Two-sided bounds on the ionization energies of H₃PS

H₃PS has P–S in that order along the threefold axis z, and one H in the yz plane. It has P–H = 1.43 Å, P–S = 1.95 Å and ∠HPS = 119°. Ĥ is the Coulomb Hamiltonian of 12 electrons (22 more are frozen) in 9 orbitals: 8a₁² 3e⁴ 9a₁² 4e⁴ of Hartree–Fock (RHF) in cc-pVDZ, and the lowest 3 of the 4 virtual combinations closest to the STO-3G space. Its rounded integrals define a finite-basis problem, not the continuum one. Energies are in eV, with totals counted from E(RHF) = −740.005 Eh. The Fock levels are 8a₁ −22.32 (41% on S), 3e −15.97 (52% on H), 9a₁ −13.50 (61% on S), 4e −9.39 (90% on S), 10a₁ 8.33 (42% on S) and 5e 10.00 (55% on P). Percentages are uncertified weights of orbitals on sets of like atoms and, below, of vectors in excitations i → a of the RHF determinant (only the largest are listed).

ψ is the lowest of 1292 ¹A′ states (in Cs). Bound the vertical ionization energies I₁ ≤ I₂ ≤ …, counted within each symmetry, to ²A″ and ²A′ states of H₃PS⁺ in the same orbitals, with trial spaces of up to n + 1 holes and n particles (1h, 2h1p, …) and sharp floors under higher levels. Bounds are rounded outwards. Widths are taken from the printed bounds; other table entries, intermediate steps and diagnostics use unrounded values.

As exceptions, the intervals for I + ε and comparisons between bounds come from the printed numbers. In the tables, the Ritz value θ₁ is an upper bound, and so is rounded up.

A converged Temple bound fixes ψ's energy at −0.9900. Counted from there, Ritz values θ_j are upper bounds on I_j. Let W be the Gram matrix of their residuals, with W₁₁ = σ₁². Let β_m be level m + 1, rounded down after an untimed diagonalization and proved by a Cholesky factorization, so that I_(m+1) ≥ β_m. If θ_m < β_m, the eigenvalues of the m×m matrix θ_j δ_jk − W_jk/√((β_m − θ_j)(β_m − θ_k)) are lower bounds on I₁ to I_m (Lehmann; Temple for m = 1).

²A″ has 3000 states, beginning with 94% 4e hole, 88% 3e hole, 87% 4e² → 10a₁ and 81% 4e² → 10a₁, and β₁ = 15.05, β₂ = 18.67 and β₃ = 18.82. The bare 4e hole has θ = 9.393 + 0.990, and 32% of its variance is from 2h1p terms; its largest part is 26% 3e² 4e → 5e². At 2h1p, θ₁ = 9.638, θ₂ = 15.921, W₁₁ = 28.97, W₂₂ = 28.87 and |W₁₂| = 1.026. Temple gives I₁ ≥ 9.638 − 28.97/(15.05 − 9.638) ≈ 4.28. For m = 2 the diagonal is 9.638 − 28.97/9.032 = 6.43 and 15.921 − 28.87/2.749 = 5.42, and the coupling 1.026/√(9.032×2.749) = 0.206, so I₁ ≥ 5.38 and I₂ ≥ 6.47.
space | size | ms | θ₁ | σ₁ | I₁ ≥ (m = 1) | I₁ ≥ (m = 2) | I₁ ≥ (m = 3) | I₂ without β₁
1h | 2 | 18 | 10.39 | 6.83 | 0.39 | −7.03 | – | [4.75, 16.96]
2h1p | 54 | 31 | 9.64 | 5.38 | 4.28 | 5.38 | – | [6.47, 15.93]
3h2p | 396 | 39 | 8.87 | 1.69 | 8.39 | 8.56 | – | [14.20, 15.14]
4h3p | 1292 | 290 | 8.823 | 0.897 | 8.692 | 8.740 | −1.249 | [14.83, 15.08]
5h4p | 2358 | 2700 | 8.8107 | 0.166 | 8.8062 | 8.8078 | 8.8078 | [15.048, 15.059]
6h5p | 2898 | 4400 | 8.8104 | 0.0595 | 8.8098 | 8.8100 | 8.8100 | [15.0578, 15.0585]
At 4h3p, m = 2 is 1.6 times as tight as Temple. At 4h3p, m = 3 is 77 times looser than Temple.

²A′ has 3048 states, beginning with 94% 4e hole, 94% 9a₁ hole, 88% 3e hole and 81% 4e² → 10a₁, and β₁ = 12.88, β₂ = 15.05 and β₃ = 18.82. The bare 4e hole has θ = 9.393 + 0.990, and 32% of its variance is from 2h1p terms; its largest part is 26% 3e² 4e → 5e². At 2h1p, Temple gives I₁ ≥ 9.638 − 5.383²/(12.88 − 9.638) ≈ 0.70.
space | size | ms | θ₁ | σ₁ | I₁ ≥ (m = 1) | I₁ ≥ (m = 2) | I₁ ≥ (m = 3) | I₂ without β₁ | I₃ without β₂
1h | 4 | 26 | 10.39 | 6.83 | −8.29 | −69.12 | −5.10 | [3.75, 14.50] | [4.85, 16.96]
2h1p | 60 | 25 | 9.64 | 5.38 | 0.70 | −5.43 | 5.89 | [6.55, 13.66] | [8.50, 15.93]
3h2p | 408 | 35 | 8.87 | 1.69 | 8.15 | 8.39 | 8.57 | [12.47, 12.93] | [14.23, 15.14]
4h3p | 1312 | 270 | 8.823 | 0.897 | 8.623 | 8.692 | 8.741 | [12.77, 12.90] | [14.84, 15.08]
5h4p | 2388 | 2100 | 8.8107 | 0.166 | 8.8038 | 8.8062 | 8.8078 | [12.8788, 12.8827] | [15.048, 15.059]
6h5p | 2940 | 4900 | 8.8104 | 0.0595 | 8.8095 | 8.8098 | 8.8100 | [12.8819, 12.8824] | [15.0578, 15.0585]
At 4h3p, m = 3 is 2.4 times as tight as Temple. At 2h1p, m = 2 is 1.7 times looser than Temple.

The best bounds, including those from β, compare with Koopmans' theorem (ε is the Fock level, as rounded) as follows, for the distinct tabulated levels enclosed to within 2 eV:
state | largest part | I | width/I | Koopmans' −ε | I + ε
1 ²A″ | 94% 4e hole | [8.8100, 8.8104] | 0.0045% | 9.39 | [−0.5800, −0.5796]
2 ²A′ | 94% 9a₁ hole | [12.8819, 12.8824] | 0.0039% | 13.50 | [−0.6181, −0.6176]
2 ²A″ | 88% 3e hole | [15.0578, 15.0585] | 0.0046% | 15.97 | [−0.9122, −0.9115]